Conserved strings in an Ising model with transverse fields on some sites on the complete graph of five sites

Each site has a spin ½ with Pauli matrices X, Y, Z, and a string is a product of these. Find the lowest eigenvalue E₀, and the next, of
  (a) H = −Z₁Z₂ − Z₁Z₃ − 4Z₁Z₄ − Z₁Z₅ − Z₂Z₃ − Z₂Z₄ − 4Z₂Z₅ − Z₃Z₄ − Z₃Z₅ − Z₄Z₅ − 4X₅
  (b) H = −Z₁Z₂ − Z₁Z₃ − Z₁Z₄ − Z₁Z₅ − Z₂Z₃ − Z₂Z₄ − Z₂Z₅ − Z₃Z₄ − Z₃Z₅ − Z₄Z₅ − 4X₅
  (c) H = Z₁Z₂ + Z₁Z₃ + Z₁Z₄ + Z₁Z₅ + Z₂Z₃ + Z₂Z₄ + Z₂Z₅ + Z₃Z₄ + Z₃Z₅ + Z₄Z₅ − X₅
  (d) H = −4Z₁Z₂ − 4Z₁Z₃ − 4Z₁Z₄ − 4Z₁Z₅ − 4Z₂Z₃ − 4Z₂Z₄ − 4Z₂Z₅ − 4Z₃Z₄ − 4Z₃Z₅ − 4Z₄Z₅ − X₂

Lower bounds are rounded down. Percentages come from the rounded numbers as printed.

(a) A sum Σ aP of mutually anticommuting strings squares to Σ a², so it is at least −√(Σ a²). Splitting the terms into such groups,
  −4X₅ − 4Z₂Z₅ ≥ −√(16 + 16) = −4√2
  −Z₁Z₂ − Z₁Z₃ − Z₂Z₃ − 4Z₁Z₄ − Z₂Z₄ − Z₃Z₄ − Z₁Z₅ − Z₃Z₅ − Z₄Z₅ ≥ −12 (term by term)
and E₀ ≥ −12 − 4√2 ≥ −17.6569.

The independent strings q₁ = Z₁Z₂, q₂ = Z₁Z₃ and q₃ = Z₁Z₄ commute with each other and with every term, so each can be set to ±1. Since Z₂Z₅ = q₁·Z₁Z₅, Z₃Z₅ = q₂·Z₁Z₅, Z₄Z₅ = q₃·Z₁Z₅, Z₁Z₂ = q₁, Z₁Z₃ = q₂, Z₁Z₄ = q₃, Z₂Z₃ = q₁q₂, Z₂Z₄ = q₁q₃, Z₃Z₄ = q₂q₃,
  H = −q₁ − q₂ − 4q₃ − q₁q₂ − q₁q₃ − q₂q₃ + (−1 − 4q₁ − q₂ − q₃)Z₁Z₅ − 4X₅.
Here Z₁Z₅ and X₅ anticommute. In a sector their sum is traceless, and gives a square root with either sign.

Each row is a sector. Its lowest level is the constant, if any, minus the length of each vector of coefficients.
q₁ q₂ q₃ | constant | coefficients of Z₁Z₅, X₅ | lowest level
+ + + | −9 | (−7, −4) | −9 − √65 ≈ −17.062
+ + − | 3 | (−5, −4) | 3 − √41 ≈ −3.403
+ − + | −3 | (−5, −4) | −3 − √41 ≈ −9.403
+ − − | 5 | (−3, −4) | 0
− + + | −3 | (1, −4) | −3 − √17 ≈ −7.123
− + − | 5 | (3, −4) | 0
− − + | −1 | (3, −4) | −6
− − − | 3 | (5, −4) | 3 − √41 ≈ −3.403

Each choice of the q's and of the roots' signs holds two states. So E₀ = −9 − √65 ≈ −17.0623, with two states. The next level is −3 − √41, and the gap is 6 − √41 + √65 ≈ 7.6591. The first bound was 3.5% too low.

(b) Grouping the terms,
  −4X₅ − Z₁Z₅ ≥ −√(16 + 1) = −√17
  −Z₁Z₂ − Z₁Z₃ − Z₂Z₃ − Z₁Z₄ − Z₂Z₄ − Z₃Z₄ − Z₂Z₅ − Z₃Z₅ − Z₄Z₅ ≥ −9 (term by term)
and E₀ ≥ −9 − √17 ≥ −13.1232.

As before,
  H = −q₁ − q₂ − q₃ − q₁q₂ − q₁q₃ − q₂q₃ + (−1 − q₁ − q₂ − q₃)Z₁Z₅ − 4X₅.

q₁ q₂ q₃ | constant | coefficients of Z₁Z₅, X₅ | lowest level
+ + + | −6 | (−4, −4) | −6 − 4√2 ≈ −11.657
+ + − | 0 | (−2, −4) | −2√5 ≈ −4.472
+ − + | 0 | (−2, −4) | −2√5 ≈ −4.472
+ − − | 2 | (0, −4) | −2
− + + | 0 | (−2, −4) | −2√5 ≈ −4.472
− + − | 2 | (0, −4) | −2
− − + | 2 | (0, −4) | −2
− − − | 0 | (2, −4) | −2√5 ≈ −4.472

Each choice of the q's and of the roots' signs holds two states. So E₀ = −6 − 4√2 ≈ −11.6569, with two states. The next level is −2√5, and the gap is 6 + 4√2 − 2√5 ≈ 7.1847. The first bound was 13% too low.

(c) Grouping the terms,
  −X₅ + Z₁Z₅ ≥ −√(1 + 1) = −√2
  Z₁Z₂ + Z₁Z₃ + Z₂Z₃ + Z₁Z₄ + Z₂Z₄ + Z₃Z₄ + Z₂Z₅ + Z₃Z₅ + Z₄Z₅ ≥ −9 (term by term)
and E₀ ≥ −9 − √2 ≥ −10.4143.

As before,
  H = q₁ + q₂ + q₃ + q₁q₂ + q₁q₃ + q₂q₃ + (1 + q₁ + q₂ + q₃)Z₁Z₅ − X₅.

q₁ q₂ q₃ | constant | coefficients of Z₁Z₅, X₅ | lowest level
+ + + | 6 | (4, −1) | 6 − √17 ≈ 1.877
+ + − | 0 | (2, −1) | −√5 ≈ −2.236
+ − + | 0 | (2, −1) | −√5 ≈ −2.236
+ − − | −2 | (0, −1) | −3
− + + | 0 | (2, −1) | −√5 ≈ −2.236
− + − | −2 | (0, −1) | −3
− − + | −2 | (0, −1) | −3
− − − | 0 | (−2, −1) | −√5 ≈ −2.236

Each choice of the q's and of the roots' signs holds two states. So E₀ = −3, with six states. The next level is −√5, and the gap is 3 − √5 ≈ 0.7639. The first bound was 247% too low.

(d) Grouping the terms,
  −X₂ − 4Z₁Z₂ ≥ −√(1 + 16) = −√17
  −4Z₁Z₃ − 4Z₂Z₃ − 4Z₁Z₄ − 4Z₂Z₄ − 4Z₃Z₄ − 4Z₁Z₅ − 4Z₂Z₅ − 4Z₃Z₅ − 4Z₄Z₅ ≥ −36 (term by term)
and E₀ ≥ −36 − √17 ≥ −40.1232.

The independent strings q₁ = Z₁Z₃, q₂ = Z₁Z₄ and q₃ = Z₁Z₅ commute with each other and with every term, so each can be set to ±1. Since Z₂Z₃ = q₁·Z₁Z₂, Z₂Z₄ = q₂·Z₁Z₂, Z₂Z₅ = q₃·Z₁Z₂, Z₁Z₃ = q₁, Z₁Z₄ = q₂, Z₁Z₅ = q₃, Z₃Z₄ = q₁q₂, Z₃Z₅ = q₁q₃, Z₄Z₅ = q₂q₃,
  H = −4q₁ − 4q₂ − 4q₃ − 4q₁q₂ − 4q₁q₃ − 4q₂q₃ + (−4 − 4q₁ − 4q₂ − 4q₃)Z₁Z₂ − X₂.
Here Z₁Z₂ and X₂ anticommute. In a sector their sum is traceless, and gives a square root with either sign.

q₁ q₂ q₃ | constant | coefficients of Z₁Z₂, X₂ | lowest level
+ + + | −24 | (−16, −1) | −24 − √257 ≈ −40.031
+ + − | 0 | (−8, −1) | −√65 ≈ −8.062
+ − + | 0 | (−8, −1) | −√65 ≈ −8.062
+ − − | 8 | (0, −1) | 7
− + + | 0 | (−8, −1) | −√65 ≈ −8.062
− + − | 8 | (0, −1) | 7
− − + | 8 | (0, −1) | 7
− − − | 0 | (8, −1) | −√65 ≈ −8.062

Each choice of the q's and of the roots' signs holds two states. So E₀ = −24 − √257 ≈ −40.0312, with two states. The next level is −√65, and the gap is 24 − √65 + √257 ≈ 31.9690. The first bound was 0.23% too low.